An exotic atom with one τ⁻ and two π⁻ around a charge 4

One τ⁻ and two π⁻, with masses rounded to 13 and 1, move in the continuum around a fixed point charge, with Coulomb forces alone: H = Σ (pᵢ²/(2mᵢ) − 4/rᵢ) + Σ 1/rᵢⱼ. The π⁻ are bosons. Bound the lowest energy E.

Final and intermediate bounds are rounded outwards (lower ones down, upper ones up). Gaps come from the printed bounds.

1. No repulsion. The 1s orbitals have exponents 52 and 4 and energies −104 and −8, so E ≥ −104 − 2·8 = −120.

2. Pair projections. By Cauchy–Schwarz, 1/rᵢⱼ is at least 1/⟨rᵢⱼ⟩ times the projector on both being in 1s. For 1s exponents a and b, ⟨r⟩ = 3/(2a) + 3/(2b) − (3a² + 7ab + 3b²)/(2(a + b)³). With lengths in units of 1/4:
τ⁻π⁻: ⟨r⟩ = 3/26 + 3/2 − (3·13² + 7·13 + 3·1²)/(2·14³) ≤ 1.506, and 4/1.506 ≥ 2.656
π⁻π⁻: ⟨r⟩ = 35/16 ≤ 2.188, and 4/2.188 ≥ 1.828
Leaving 1s costs at least 78 for τ⁻ and 6 for π⁻. The projectors commute, so it's enough to list the extra energy by how many of each species stay in 1s:
(1, 2): 2·2.656 + 1.828 = 7.14
(1, 1): 6 + 2.656 = 8.656
(0, 2): 78 + 1.828 = 79.828
In all other cases the excitations alone cost more than the first row. The least is at (1, 2), so E ≥ −120 + 7.14 = −112.86.

3. A trial state. The orbital e^(−ar) has ⟨p²⟩ = a² and ⟨1/r⟩ = a, and repels e^(−br) by ab(a² + 3ab + b²)/(a + b)³. Use e^(−52r) for τ⁻ and e^(−2.7r) for π⁻.
τ⁻: 52²/26 − 4·52 = −104
π⁻: 2.7²/2 − 4·2.7 ≤ −7.15
τ⁻π⁻: ⟨1/r⟩ = 52·2.7·(52² + 3·52·2.7 + 2.7²)/54.7³ ≤ 2.688
π⁻π⁻: ⟨1/r⟩ = 5·2.7/8 ≤ 1.688
E ≤ −104 − 2·7.15 + 2·2.688 + 1.688 ≤ −111.23.

Result: −112.86 ≤ E ≤ −111.23. The gap is 18.6% of the trial energy's rise above step 1, 8.77. The trial orbitals correspond to charges of about 4.00 for τ⁻ and 2.70 for π⁻.

Second case. One τ⁻ and two π⁻, with masses rounded to 13 and 1, move in the continuum around a fixed point charge, with Coulomb forces alone: H = Σ (pᵢ²/(2mᵢ) − 8/rᵢ) + Σ 1/rᵢⱼ.

1. No repulsion. The 1s orbitals have exponents 104 and 8 and energies −416 and −32, so E ≥ −416 − 2·32 = −480.

2. Pair projections. With lengths in units of 1/8:
τ⁻π⁻: ⟨r⟩ = 3/26 + 3/2 − (3·13² + 7·13 + 3·1²)/(2·14³) ≤ 1.506, and 8/1.506 ≥ 5.312
π⁻π⁻: ⟨r⟩ = 35/16 ≤ 2.188, and 8/2.188 ≥ 3.656
Leaving 1s costs at least 312 for τ⁻ and 24 for π⁻.
(1, 2): 2·5.312 + 3.656 = 14.28
(1, 1): 24 + 5.312 = 29.312
(0, 2): 312 + 3.656 = 315.656
In all other cases the excitations alone cost more than the first row. The least is at (1, 2), so E ≥ −480 + 14.28 = −465.72.

3. A trial state. Use e^(−104r) for τ⁻ and e^(−6.7r) for π⁻.
τ⁻: 104²/26 − 8·104 = −416
π⁻: 6.7²/2 − 8·6.7 ≤ −31.15
τ⁻π⁻: ⟨1/r⟩ = 104·6.7·(104² + 3·104·6.7 + 6.7²)/110.7³ ≤ 6.653
π⁻π⁻: ⟨1/r⟩ = 5·6.7/8 ≤ 4.188
E ≤ −416 − 2·31.15 + 2·6.653 + 4.188 ≤ −460.80.

Result: −465.72 ≤ E ≤ −460.80. The gap is 25.6% of the trial energy's rise above step 1, 19.2. The trial orbitals correspond to charges of about 8.00 for τ⁻ and 6.70 for π⁻. Each particle outside 1s adds at least 15.0 in step 2, where (1, 1) is the cheapest of all cases, so their mean number in the ground state is at most 4.92/15.0 ≤ 0.33.

Third case. Two τ⁻ and one π⁻, with masses rounded to 13 and 1, move in the continuum around a fixed point charge, with Coulomb forces alone: H = Σ (pᵢ²/(2mᵢ) − 12/rᵢ) + Σ 1/rᵢⱼ. The τ⁻ are spin-½ fermions.

1. No repulsion. The 1s orbitals have exponents 156 and 12 and energies −936 and −72, so E ≥ −2·936 − 72 = −1944.

2. Pair projections. With lengths in units of 1/12:
τ⁻τ⁻: ⟨r⟩ = 35/(16·13) ≤ 0.1683, and 12/0.1683 ≥ 71.30
τ⁻π⁻: ⟨r⟩ = 3/26 + 3/2 − (3·13² + 7·13 + 3·1²)/(2·14³) ≤ 1.506, and 12/1.506 ≥ 7.96
Leaving 1s costs at least 702 for τ⁻ and 54 for π⁻.
(2, 1): 71.30 + 2·7.96 = 87.22
(2, 0): 54 + 71.30 = 125.3
(1, 1): 702 + 7.96 = 709.96
In all other cases the excitations alone cost more than the first row. The least is at (2, 1), so E ≥ −1944 + 87.22 ≥ −1856.8.

3. A trial state. Use e^(−152r) for τ⁻ and e^(−10r) for π⁻, with opposite spins for the two τ⁻.
τ⁻: 152²/26 − 12·152 ≤ −935.3
π⁻: 10²/2 − 12·10 = −70
τ⁻τ⁻: ⟨1/r⟩ = 5·152/8 = 95
τ⁻π⁻: ⟨1/r⟩ = 152·10·(152² + 3·152·10 + 10²)/162³ ≤ 9.93
E ≤ −2·935.3 − 70 + 95 + 2·9.93 ≤ −1825.7.

Result: −1856.8 ≤ E ≤ −1825.7. The gap is 26.3% of the trial energy's rise above step 1, 118.3. The trial orbitals correspond to charges of about 11.7 for τ⁻ and 10.0 for π⁻.